Casimir bounds for spins 5/2 on a rectified triangular prism

All 9 sites have spin s = 5/2. H = Σ J Sᵢ·Sⱼ over 18 bonds:
J = 1 on the path 1–2–…–9, 1–3, 1–5, 1–6, 2–6, 2–7, 3–8, 4–8, 4–9, 5–9, 7–9
Bound E₀, the lowest of its 1.0×10⁷ energies, by splitting H into solvable pieces.

Bounds are rounded outwards (lower ones down, upper ones up). Gaps, the slack and its shares come from the printed numbers.

If H is a sum of pieces, E₀ is at least the sum of their lowest eigenvalues. S(A) sums the spins on the sites A, so S(A)² = Σ s(s+1) + 2Σ Sᵢ·Sⱼ. Two such spins of sizes a and b, coupled to c (written a ⊗ b → c), have S(A)·S(B) = [c(c+1) − a(a+1) − b(b+1)]/2. Images are under the 12 symmetries generated by (1 2)(4 8)(5 7), (2 6)(3 5)(8 9) and (1 4)(2 8)(6 9).

Minimizing each bond, E₀ ≥ −18×(5/2)×(5/2 + 1) = −157.5. That would need S₁·S(2,3,5,6) = −4×8.75 = −35, below its minimum −27.5.

A star is a site with some of its neighbours. A linear program shares the couplings among stars:
  0.5 S₁·S(2,3,5,6) ≥ −0.5×(5/2)×(10 + 1) = −13.75 [6 images]
  0.5 S₃·S(1,2,4,8) ≥ −0.5×(5/2)×(10 + 1) = −13.75; likewise S₅·S(1,4,6,9) and S₇·S(2,6,8,9)
Pairs in several pieces get their full J: 2×0.5 = 1 on 1–2, 1–3 (and pairs equivalent by symmetry). So E₀ ≥ −6×13.75 − 3×13.75 = −123.75. No weights do better: ⟨Sᵢ·Sⱼ⟩ = −6.875 on 1–2, 1–3, 1–5, 1–6, 2–3, 2–6, 2–7, 3–4, 3–8, 4–5, 4–8, 4–9, 5–6, 5–9, 6–7, 7–8, 7–9, 8–9 obeys all such inequalities at this energy. But it makes S(1,2,3)² = 26.25 + 2×(−3×6.875) = −15, below its minimum 0.75.

Adding triangles:
  0.5 S(1,2,3)² ≥ 0.5×(1/2)×(3/2) = 0.375; likewise S(1,5,6)², S(2,6,7)², S(3,4,8)², S(4,5,9)² and S(7,8,9)²
Subtract the squares' s(s+1) terms, 9×8.75 = 78.75. So E₀ ≥ 6×0.375 − 78.75 = −76.5. Bicliques such as S(1,2)·S(3,6) gain nothing.

S(A)², S(B)² and S(A)·S(B) commute, so mixed pieces are solvable too, bonded or not:
  (9/125) S₁·S(2…9) + (7/200) S(2…9)² is least at 5/2 ⊗ 3 → 1/2: (9/125)×(−10) + (7/200)×12 = −3/10 [6 images]
  (7/500) S₃·S(1,2,4…8) + (3/1000) S(1,2,4…8)² is least at 5/2 ⊗ 11/2 → 3: (7/500)×(−65/4) + (3/1000)×(143/4) = −481/4000 [6 images]
  −(28/125) S₁·S(4,7,8,9) + (23/250) S(4,7,8,9)² is least at 5/2 ⊗ 3 → 11/2: −(28/125)×(15/2) + (23/250)×12 = −72/125 [6 images]
  −(209/500) S₃·S(5,6,7,9) + (87/500) S(5,6,7,9)² is least at 5/2 ⊗ 3 → 11/2: −(209/500)×(15/2) + (87/500)×12 = −1047/1000 [3 images]
  −(87/250) S₁·S₄ ≥ −(87/250)×(5/2)×(5/2) = −87/40; likewise S₂·S₈ and S₆·S₉
  −(1/500) S₁·S₇ ≥ −(1/500)×(5/2)×(5/2) = −1/80; likewise S₂·S₅, S₃·S₆, S₃·S₉, S₄·S₇ and S₅·S₈
Pairs in several pieces get their full J: 3×23/125 + 2×9/125 + 4×7/100 + 4×3/500 = 1 on 1–2; 87/250 + 23/125 + 9/125 + 5×7/100 + 2×7/500 + 3×3/500 = 1 on 1–3; 87/250 + 2×9/125 + 4×7/100 + 4×3/500 − 2×28/125 − 87/250 = 0 on 1–4; 23/125 + 9/125 + 5×7/100 + 7/500 + 4×3/500 − 1/500 − 28/125 − 209/500 = 0 on 1–7; 2×9/125 + 4×7/100 + 4×3/500 − 2×28/125 = 0 on 1–8; 87/250 + 6×7/100 + 4×7/500 + 2×3/500 − 2×209/500 = 0 on 3–5 (and pairs equivalent by symmetry). Subtract the squares' s(s+1) terms, (3051/500)×(35/4) = 21357/400. So E₀ ≥ −6×3/10 − 6×481/4000 − 6×72/125 − 3×1047/1000 − 3×87/40 − 6×1/80 − 21357/400 = −69111/1000.

Any state's mean energy bounds E₀ from above. A collinear state with 3, 5, 7 down frustrates 1–2, 1–6, 2–6, 4–8, 4–9, 8–9 and gives −12×6.25 + 6×6.25 = −37.5. In a coupled state Sᵢ acts as gᵢS(A) (projection theorem), with g = 1 at first. Joining A to B adds the energy K times the product S(A)·S(B), where K = Σ J gᵢgⱼ over the bonds between them:
  Align S(1,4,7) to 15/2: g = 1/3.
  Align S(2,5,8) to 15/2: g = 1/3.
  Align S(3,6,9) to 15/2: g = 1/3.
  S(2,5,8) with S(3,6,9), 15/2 ⊗ 15/2 → 7: product (56 − 63.75 − 63.75)/2 = −35.75, K = 6×1×(1/3)×(1/3) = 2/3, energy −143/6; g scales by 1/2 and 1/2.
  S(1,4,7) with S(2,3,5,6,8,9), 15/2 ⊗ 7 → 1/2: product (0.75 − 63.75 − 56)/2 = −59.5, K = 12×1×(1/6)×(1/3) = 2/3, energy −119/3.
So E₀ ≤ −143/6 − 119/3 = −63.5, with S = 1/2.

method | certified E₀ | relative gap to −66.281
18 bonds | ≥ −157.500 | 138%
+ 99 stars | ≥ −123.750 | 87%
+ 8 triangles | ≥ −76.500 | 15%
+ 9 bicliques | ≥ −76.500 | 15%
30 pieces as above | ≥ −69.111 | 4.3%
best mixed pieces found (<0.1 s) | ≥ −69.069 | 4.2%
SDP, ⟨O†O⟩ ≥ 0 for O linear in the spins (6 moments, <0.1 s) | ≥ −78.751 | 19%
SDP, O quadratic (80 moments, 0.1 s) | ≥ −67.829 | 2.3%
collinear | ≤ −37.500 | 43%
coupled | ≤ −63.500 | 4.2%
matrix-product state (80 multiplets kept, S = 1/2, 2 s) | ≤ −66.281 | 0

Uncertified ⟨Sᵢ·Sⱼ⟩, averaged over images, in the matrix-product state (coupled state in brackets): −3.34 (−3.53) on 1–2, −3.85 (−3.53) on 1–3. The last split's slack, −66.281 + 69.111 = 2.83, divides among its pieces by how far their means in that state (from unrounded correlations) exceed their minima:
piece | mean | minimum | share with images
−0.418 S₃·S(5,6,7,9) + 0.174 S(5,6,7,9)² | −0.647 | −1.047 | 42%
−0.224 S₁·S(4,7,8,9) + 0.092 S(4,7,8,9)² | −0.386 | −0.576 | 40%
−0.348 S₁·S₄ | −2.043 | −2.175 | 14%
0.014 S₃·S(1,2,4…8) + 0.003 S(1,2,4…8)² | −0.109 | −481/4000 | 2%
0.072 S₁·S(2…9) + 0.035 S(2…9)² | −0.297 | −0.3 | 1%
−0.002 S₁·S₇ | −0.010 | −0.0125 | 1%